Raising a lower bound with batches of operators: 7 electrons in 7 orbitals of the propargyl radical with its C1–C2 bond stretched to 1.60 Å

The propargyl radical (C₃H₃, SMILES C#C[CH2], with its heavy atoms numbered from the left), with its C1–C2 bond stretched from 1.22 to 1.60 Å. It lies in the yz plane. Bond lengths in Å: C1–H4 1.05. We keep 7 electrons in 7 localized ROHF/cc-pVDZ orbitals of the doublet, and freeze the other 14. Filled in the mean field: 1 = σ(C1–H4), 2 = σ(C1–C2), 3 = πy(C1–C2). Half filled: 4 = px(C1). Empty: 5 = πy*(C1–C2), 6 = σ*(C1–C2), 7 = σ*(C1–H4).

Let a_p and b_p remove an up and a down electron from orbital p, and E_pq = a_p†a_q + b_p†b_q. Then H = Σ h_pq E_pq + ½ Σ (pq|rs) (E_pq E_rs − δ_qr E_ps) is defined by these rounded integrals, with h_pq = h_qp and (pq|rs) = (qp|rs) = (rs|pq). Any others are set to zero. That can drop small repulsion integrals, apart from their mean field, which we add to h. With that and the rounding, this H is only a model of the active space. Energies are in millihartree.
h11 = −3357, h22 = −3443, h33 = −2699, h44 = −2875, h55 = −2552, h66 = −2725, h77 = −2318, h12 = −94, h16 = −11, h17 = −376, h26 = −270, h27 = 68, h35 = −340, h67 = −68
(11|11) = 704, (11|22) = 355, (11|33) = 362, (11|44) = 479, (11|55) = 370, (11|66) = 394, (11|77) = 652, (22|22) = 654, (22|33) = 465, (22|44) = 441, (22|55) = 477, (22|66) = 643, (22|77) = 348, (33|33) = 417, (33|44) = 385, (33|55) = 433, (33|66) = 476, (33|77) = 341, (44|44) = 509, (44|55) = 388, (44|66) = 465, (44|77) = 446, (55|55) = 480, (55|66) = 509, (55|77) = 349, (66|66) = 679, (66|77) = 383, (77|77) = 669
(13|13) = 27, (14|14) = 57, (15|15) = 33, (16|16) = 19, (17|17) = 146, (23|23) = 59, (24|24) = 39, (25|25) = 28, (26|26) = 158, (27|27) = 15, (34|34) = 15, (35|35) = 140, (36|36) = 30, (46|46) = 30, (47|47) = 28, (56|56) = 44, (57|57) = 18
(11|16) = −58, (11|17) = 28, (11|26) = 94, (11|27) = 25, (11|35) = 136, (11|67) = −27, (22|16) = 33, (22|17) = 74, (22|27) = −52, (22|67) = −27, (33|16) = 15, (33|17) = 68, (33|27) = −19, (33|67) = −15, (44|12) = 19, (44|17) = 98, (44|26) = 98, (44|35) = 98, (44|67) = −25, (55|16) = 15, (55|17) = 75, (55|26) = −18, (55|27) = −19, (55|35) = −22, (55|67) = −16, (66|16) = 28, (66|17) = 91, (66|27) = −47, (66|67) = −35, (77|12) = −15, (77|16) = −48, (77|17) = −20, (77|26) = 92, (77|27) = 28, (77|35) = 123, (77|67) = −24
(12|17) = 20, (12|26) = 17, (13|15) = 29, (13|23) = 17, (13|37) = 15, (13|57) = 19, (14|24) = 28, (14|46) = 21, (14|47) = 34, (15|23) = 22, (15|37) = 17, (15|56) = 16, (15|57) = 22, (17|26) = 32, (17|27) = −20, (17|35) = 37, (17|67) = −25, (23|56) = 46, (24|46) = 30, (24|47) = 15, (25|36) = 28, (26|35) = 114, (26|67) = −23, (37|57) = 15

E₀ is the lowest energy of this finite-basis H for 7 electrons with total spin 1/2. ⟨H⟩ is linear in the moments γ_pq = ⟨E_pq⟩ and Γ(pq|rs) = ⟨E_pq E_rs⟩ − δ_qr γ_ps, the spin-free one- and two-electron reduced density matrices (RDMs). As H is real, we can take the state to be real, with γ_pq = γ_qp and Γ(pq|rs) = Γ(rs|pq) = Γ(qp|sr). Minimizing ⟨H⟩ over all values of the moments that meet a chosen set of necessary conditions is a semidefinite program, and gives a lower bound (the variational 2-RDM method, or bootstrap).

Our operators are the excitations E_pq, the triplet excitations M_pq = √6 b_p†a_q, the singlet pairs S_pq = b_q a_p + b_p a_q, the triplet pairs T_pq = √6 a_q a_p, the hole pairs S† and T†, and c_p = √2 a_p and c†. The square roots only clear fractions. Averaging a state over all directions of its spin leaves γ and Γ unchanged, so we always do so, for trial states too. Then γ and Γ determine the averages of our operators' products.

The N-representability conditions that we impose are:
- Sum rules, two for the number of electrons and one for the total spin: Σ γ_pp = 7, Σ_r Γ(pq|rr) = 6γ_pq and Σ Γ(pq|qp) = −12.
- Box bounds: 0 ≤ γ_pp ≤ 2, 0 ≤ Γ(pp|qq) ≤ 4, and any other γ is within ±1 and Γ within ±2.
- ⟨A†A⟩ ≥ 0 for each single operator A above.
- The square O†O has ⟨O†O⟩ ≥ 0 for every real combination O of the operators in a chosen basis, so that their moment matrix ⟨A†B⟩ is positive semidefinite. It has a block for each type of operator, and the constant 1 counts as type E. Complete blocks give the P (S, T), Q (S†, T†) and G (E, M) conditions.

This H is small enough to diagonalize, so we do that first. To make a trial state, we take the main kets of the exact lowest state, and optimize and round their amplitudes. This trial state, which we don't normalize, gives an upper bound. In its kets, pq creates the singlet pair a_p†b_q† + a_q†b_p†, pp creates a_p†b_p†, and a lone p creates a_p†.
ψ = 100|11 22 33 4⟩ − 22|11 22 55 4⟩ − 8|11 33 66 4⟩ − 8|22 33 77 4⟩ + 4|11 23 56 4⟩ − 4|11 24 33 6⟩ + 4|22 33 47 1⟩ + 3|11 22 45 3⟩ − 3|11 26 35 4⟩ + 3|11 55 66 4⟩ − 2|11 22 66 4⟩ − 2|11 26 33 4⟩ − 2|11 33 55 4⟩ + 2|13 22 57 4⟩ + 2|22 33 46 1⟩ + 2|22 55 77 4⟩ + |11 24 55 6⟩ + |11 33 47 2⟩ − |11 33 67 4⟩ − |12 33 77 4⟩ + |17 22 33 4⟩ − |17 26 33 4⟩ − |22 33 55 4⟩ − |22 33 67 4⟩
Its energy is U ≈ −13132.820, and its correlation energy, counted from its first ket, is 90. The orbitals hold 1.98, 1.97, 1.89, 1.00, 0.11, 0.03 and 0.02 electrons. By the gap we mean U minus the lower bound, and by a gain or loss a rise or fall of the lower bound. We also solve with complete blocks beforehand, and use that bound and E₀ to judge our progress and decide when to stop.

We start with these operators in the basis:
Complete blocks: E, S, S†, T
The bound is then −13175.0.

For a large molecule, one solve for each operator is too slow, so here we add batches of up to 9. A candidate is an operator or small group that would give its block a negative eigenvalue at the minimizer, and its square is that of the lowest eigenvector. In each round we shortlist up to 80 candidates, by cheap estimates that use ψ. Choices are made before rounding, and ties or very near ties are broken arbitrarily. Gains, losses and computed bounds follow from the rounded gaps, so a very small gain or loss shows as zero. Moments, matrix entries, weights and other diagnostics are each rounded from unrounded values, so they can disagree in the last digits, or show as zero when small. Numbers are computed in floating point unless they are called proved. Proved bounds are rounded outwards, and the windows between them come from the printed numbers, as do percentages. By the minimizer we mean the optimal moments, taken near their analytic centre if they aren't unique.

If a square averages to −v at the minimizer, forcing it up to zero should raise the bound by about kv²/2, where k is its stiffness. A new operator often gains more than that, since it allows other squares too. One extra solve gives the stiffness of every square: 1/k = gᵀ(∇²Φ)⁻¹g, where g is the gradient of that average with respect to the independent moments, and Φ = −μ Σ log det is the interior-point solver's barrier, summed over the blocks and scalar inequalities, at the central path's point with μ = gap/200.

Candidates can overlap, if they push the minimizer the same way. With C_ij = g_iᵀ(∇²Φ)⁻¹g_j, the overlap of two is C_ij/√(C_ii C_jj), and a batch's joint estimate is the maximum of w·v − wᵀCw/2 over weights w ≥ 0. We fill batches in several ways: by violation per operator, by estimate per operator, by whatever adds most to the joint estimate per operator, and by estimate within each of the two most promising blocks, if that gives a full batch that is new. To offset the factors √6, we divide the violations in blocks M, T and T† by 3 before comparing them. We then solve again for each batch and keep the best. The gains of single candidates and pairs are shown only for comparison, and the pairs are mostly those with the lowest and highest overlaps.

The dual solution is a certificate: it writes ⟨H⟩ as the bound plus nonnegative terms, such as weighted squares. A term's slack is its value in ψ, so the slacks add up to the gap and show where the bound, or ψ, falls short. In a tight certificate, an operator's square can therefore have a large weight only if the operator nearly annihilates ψ. A certificate's split into squares isn't unique, so squares that we quote in different places can come from different splits.

Round 1. The gap is 42.2.
Slack in each block or other part of the certificate, leaving out any that rounds to zero: single operators 3.2, E 21.6, S 5.3, S† 8.4, T 3.7.
Terms with most slack, taking at most one from each block: the square of E14 + 0.88 E47 + 0.66 E46 + 0.59 E24 + … with weight 37 has 5; the square of S24† + 0.53 S14† + 0.27 S46† + 0.17 S47† with weight 39 has 2.7; the square of T26† with weight 92 has 1.6.
The off-diagonal moments that lower the minimizer's energy most, relative to ψ, are Γ(26|26) = −0.26 (−0.16 in ψ; coefficient 158 in ⟨H⟩, counting every term with this moment), Γ(17|17) = −0.24 (−0.16 in ψ; coefficient 146 in ⟨H⟩) and Γ(35|35) = −0.49 (−0.41 in ψ; coefficient 140 in ⟨H⟩).
The candidates in any of the batches:
add | lowest eigenvector of the enlarged matrix | eigenvalue −v | eigenvector's square in ψ | k | kv²/2 | gain
M12, M22, M33 | 0.7 M22 + 0.6 M12 + 0.3 M33 | −0.11 | 0.038 | 170 | 1.0 | 1.9
M13, M23 | 0.7 M13 + 0.7 M23 | −0.10 | 0.052 | 190 | 1.0 | 1.9
M14, M24 | 0.7 M14 + 0.7 M24 | −0.076 | 0.035 | 300 | 0.9 | 2.0
M17, M26, M44, M53 | 0.7 M26 + 0.7 M17 − 0.2 M44 − 0.1 M53 | −0.15 | 0.12 | 260 | 2.9 | 3.8
T14†, T24† | 0.7 T14† + 0.7 T24† | −0.074 | 0.035 | 310 | 0.8 | 2.1
T15†, T25†, T36† | 0.7 T25† + 0.7 T15† + 0.2 T36† | −0.082 | 0.038 | 230 | 0.8 | 1.9
T16†, T26† | 0.8 T26† + 0.6 T16† | −0.073 | 0.030 | 310 | 0.8 | 2.2
T17†, T27† | 0.9 T17† + 0.5 T27† | −0.046 | 0.036 | 390 | 0.4 | 1.2
Some pairs of them:
one | other | overlap | gain from both
M12, M22, M33 | M17, M26, M44, M53 | −0.04 | 5.4
M12, M22, M33 | T16†, T26† | 0.68 | 2.5
M13, M23 | T15†, T25†, T36† | 0.63 | 2.1
M14, M24 | T16†, T26† | 0.41 | 2.5
The batches:
filled by | candidates | sum of estimates | joint estimate | gain
most violated | M13, M23; M14, M24; M17, M26, M44, M53 | 4.8 | 3.7 | 4.4
highest estimates | M17, M26, M44, M53; M13, M23; M14, M24 | 4.8 | 3.7 | 4.4
best joint estimate | M17, M26, M44, M53; T16†, T26†; M12, M22, M33 | 4.7 | 4.2 | 5.6
block T† only | T14†, T24†; T16†, T26†; T15†, T25†, T36†; T17†, T27† | 2.8 | 1.7 | 3.5
We keep M12, M17, M22, M26, M33, M44, M53, T16† and T26†.

Round 2. The gap is 36.6.
The candidates in any of the batches:
add | eigenvector | −v | in ψ | k | kv²/2 | gain
M11 | 0.7 M11 + 0.6 M22 + 0.3 M33 − 0.2 M17 + … | −0.046 | 0.019 | 330 | 0.3 | 1.1
M16 | 0.7 M16 + 0.4 M17 + 0.4 M26 − 0.2 M22 + … | −0.047 | 0.060 | 320 | 0.4 | 0.8
M21 | 0.6 M26 + 0.6 M17 − 0.4 M12 − 0.4 M21 + … | −0.014 | 0.085 | 1200 | 0.1 | 0.4
M27 | 0.6 M27 + 0.5 M17 + 0.4 M22 + 0.3 M33 + … | −0.0094 | 0.060 | 390 | <0.1 | 0.1
M35 | 0.7 M17 + 0.6 M35 + 0.3 M26 − 0.2 M53 + … | −0.042 | 0.079 | 130 | 0.1 | 0.5
M35, M71 | 0.8 M17 + 0.5 M35 − 0.2 M53 + 0.1 M26 + … | −0.12 | 0.051 | 100 | 0.7 | 3.7
M55 | 0.8 M17 − 0.6 M55 + 0.2 M22 − 0.2 M33 + … | −0.026 | 0.045 | 140 | <0.1 | 0.1
M62 | M26 + 0.1 M17 − 0.1 M62 − 0.1 M44 + … | −0.063 | 0.036 | 1100 | 2.2 | 3.1
M66 | 0.6 M66 + 0.6 M22 + 0.5 M17 + 0.05 M26 + … | −0.027 | 0.038 | 470 | 0.2 | 0.5
M71 | M17 + 0.1 M26 − 0.1 M44 − 0.1 M71 + … | −0.057 | 0.040 | 1400 | 2.3 | 3.4
M77 | 0.7 M77 + 0.6 M17 + 0.2 M26 − 0.2 M12 + … | −0.010 | 0.036 | 710 | <0.1 | 0.1
T12† | 0.7 T12† − 0.7 T26† − 0.1 T16† | −0.0058 | 0.010 | 880 | <0.1 | 0.0
T14†, T24†, T46†, T47† | 0.8 T14† + 0.5 T24† + 0.08 T47† + 0.07 T46† | −0.036 | 0.041 | 400 | 0.3 | 0.8
T17† | T17† + 0.2 T16† − 0.2 T26† | −0.0027 | 0.0093 | 3800 | <0.1 | 0.1
T27† | 0.9 T26† + 0.3 T27† + 0.3 T16† | −0.0093 | 0.022 | 2800 | 0.1 | 0.5
T35† | T26† + 0.2 T35† + 0.09 T16† | −0.0018 | 0.015 | 4600 | <0.1 | 0.1
T67† | T26† + 0.1 T16† + 0.007 T67† | −0.00027 | 0.018 | 12000 | <0.1 | 0.0
Some pairs of them:
one | other | overlap | gain from both
M16 | T14†, T24†, T46†, T47† | 0.37 | 1.1
M16 | T35† | −0.05 | 0.9
M27 | T27† | −0.15 | 0.6
T35† | T67† | 0.58 | 0.1
The batches:
filled by | candidates | sum of estimates | joint estimate | gain
most violated | M62; M35, M71; M16; M11; M66; M55; M21; M77 | 3.9 | 3.8 | 12.3
highest estimates | M71; M62; M11; M16; M66; T27†; M21; M35; M55 | 5.7 | 5.5 | 11.3
best joint estimate | M71; M62; T27†; M16; M11; M27; T17†; M35; T35† | 5.4 | 5.8 | 9.9
block T† only | T27†; T14†, T24†, T46†, T47†; T12†; T17†; T35†; T67† | 0.4 | 0.4 | 1.6
We keep M11, M16, M21, M35, M55, M62, M66, M71 and M77. To see why M17 and M71 go together, note that M17|22 33 77 4⟩ = −M71|11 22 33 4⟩. These kets have amplitudes −8 and 100 in ψ, so they cancel in M17 − 0.08 M71. Its square averages to 0.0088 in ψ, against 0.045 for M17 alone. The new certificate has M71 in the square of M17 + 0.13 M77 + 0.11 M26 − 0.09 M71 + …, with weight 122, and its cross terms with M71 supply 68 of the coefficient 146 of Γ(17|17) in ⟨H⟩.

Round 3. The gap is 24.32.
Terms with most slack: the square of E24 + 0.87 E46 + 0.84 E14 + 0.57 E47 + … with weight 26 has 3.2; the square of M26 + 0.93 M17 − 0.39 M22 + 0.35 M16 + … with weight 50 has 2.6; the square of S14† + 0.73 S24† + 0.22 S47† + 0.2 S46† with weight 26 has 1.4.
The candidates in any of the batches:
add | eigenvector | −v | in ψ | k | kv²/2 | gain
M27 | 0.8 M27 + 0.4 M16 − 0.2 M77 + 0.2 M33 + … | −0.050 | 0.054 | 320 | 0.40 | 0.81
M36, M37, M52, M63 | 0.9 M36 − 0.5 M37 − 0.07 M52 − 0.05 M63 | −0.016 | 0.010 | 410 | 0.05 | 0.11
M61 | 0.6 M11 − 0.4 M66 − 0.4 M77 − 0.014 M61 + … | −0.0010 | 0.012 | 1900 | <0.01 | 0.02
M67 | 0.5 M66 + 0.5 M55 − 0.4 M67 + 0.3 M33 + … | −0.015 | 0.016 | 780 | 0.09 | 0.50
M72 | M17 − 0.09 M71 − 0.09 M55 + 0.03 M72 + … | −0.0055 | 0.014 | 11000 | 0.17 | 0.47
M76 | 0.6 M77 − 0.4 M76 + 0.3 M26 + 0.3 M33 + … | −0.016 | 0.023 | 1100 | 0.14 | 0.56
T12† | T26† + 0.06 T16† + 0.03 T12† | −0.000030 | 0.018 | 5900 | <0.01 | 0.00
T14†, T24†, T46†, T47† | 0.7 T14† + 0.7 T24† + 0.08 T47† + 0.06 T46† | −0.038 | 0.041 | 540 | 0.39 | 0.74
T17† | 0.9 T26† − 0.4 T17† − 0.03 T16† | −0.00041 | 0.016 | 4000 | <0.01 | 0.00
T27† | T26† + 0.2 T27† + 0.2 T16† | −0.0050 | 0.019 | 4300 | 0.05 | 0.16
T35† | 0.9 T26† + 0.3 T35† + 0.03 T16† | −0.0078 | 0.012 | 2800 | 0.09 | 0.28
T67† | T26† + 0.06 T16† + 0.001 T67† | −0.0000077 | 0.017 | 6000 | <0.01 | 0.00
Some pairs of them:
one | other | overlap | gain from both
M67 | M72 | −0.13 | 0.98
T12† | T67† | 1.00 | 0.00
T27† | T67† | 0.78 | 0.16
T35† | T67† | 0.54 | 0.28
The batches:
filled by | candidates | sum of estimates | joint estimate | gain
most violated | M27; M76; M67; T14†, T24†, T46†, T47†; T35†; M72 | 1.28 | 1.0 | 2.47
highest estimates | M27; M72; M76; T14†, T24†, T46†, T47†; M67; T35† | 1.28 | 1.0 | 2.47
best joint estimate | M27; M76; M72; T35†; M67; T14†, T24†, T46†, T47† | 1.28 | 1.0 | 2.47
block M only | M27; M72; M76; M67; M36, M37, M52, M63; M61 | 0.85 | 0.77 | 2.00
block T† only | T14†, T24†, T46†, T47†; T35†; T27†; T17†; T12†; T67† | 0.53 | 0.46 | 1.24
We keep M27, M67, M72, M76, T14†, T24†, T35†, T46† and T47†.

With 27 operators added, the bound is −13154.67 and the gap is 21.85. We stop here, because little is left to gain in this way.

To judge what completing one block would gain, we can add up kv²/2 over the negative eigenvectors that it would have at the last minimizer:
block | lowest eigenvalue | Σ kv²/2 | gain
M | −0.024 | 0.16 | 0.33
T† | −0.0046 | 0.05 | 0.22
Completing every block, which gives all of P, Q and G, would leave a gap of 21.32. Adding the T1 and T2 conditions as well, ⟨O†O + OO†⟩ ≥ 0 for every cubic O, would leave 5.95.

The sum-of-squares certificate for the conditions that we chose, rounded to rational numbers and verified in exact arithmetic, proves E₀ ≥ −13154.68. These are some of its main squares:
weight | operator | slack
366 | E26 + 0.31 E35 − 0.28 E22 + 0.96 + … | 2.1
139 | M17 + 0.13 M26 + 0.12 M77 − 0.09 M71 + … | 1.7
125 | E77 + 0.97 E11 + 0.33 E67 − 1.43 + … | 0.4
118 | E66 + 0.97 E22 − 0.48 E27 − 2.42 + … | 0.5
101 | E35 − 0.39 E55 − 0.35 E33 + 0.71 + … | 1.0
66 | M26 − 0.25 M12 − 0.23 M22 + 0.16 M35 + … | 1.5
Since E26 puts an electron into the nearly full σ(C1–C2), it nearly annihilates ψ, and its square averages to only 0.033 there.
Since M17 takes an electron from the nearly empty σ*(C1–H4), it nearly annihilates ψ, and its square averages to only 0.045 there.
The sum E11 + E77 counts the electrons in σ(C1–H4) and σ*(C1–H4) together, and that number fluctuates much less than its parts: its variance is 0.0018 in ψ, against 0.030 for E77 alone.

With the trial state, we have proved −13154.68 ≤ E₀ ≤ −13132.81, a window of 21.87, or 24% of ψ's correlation energy. Our earlier diagonalization gave E₀ ≈ −13135.73, so the lower bound is off by 18.95 and the upper by 2.92.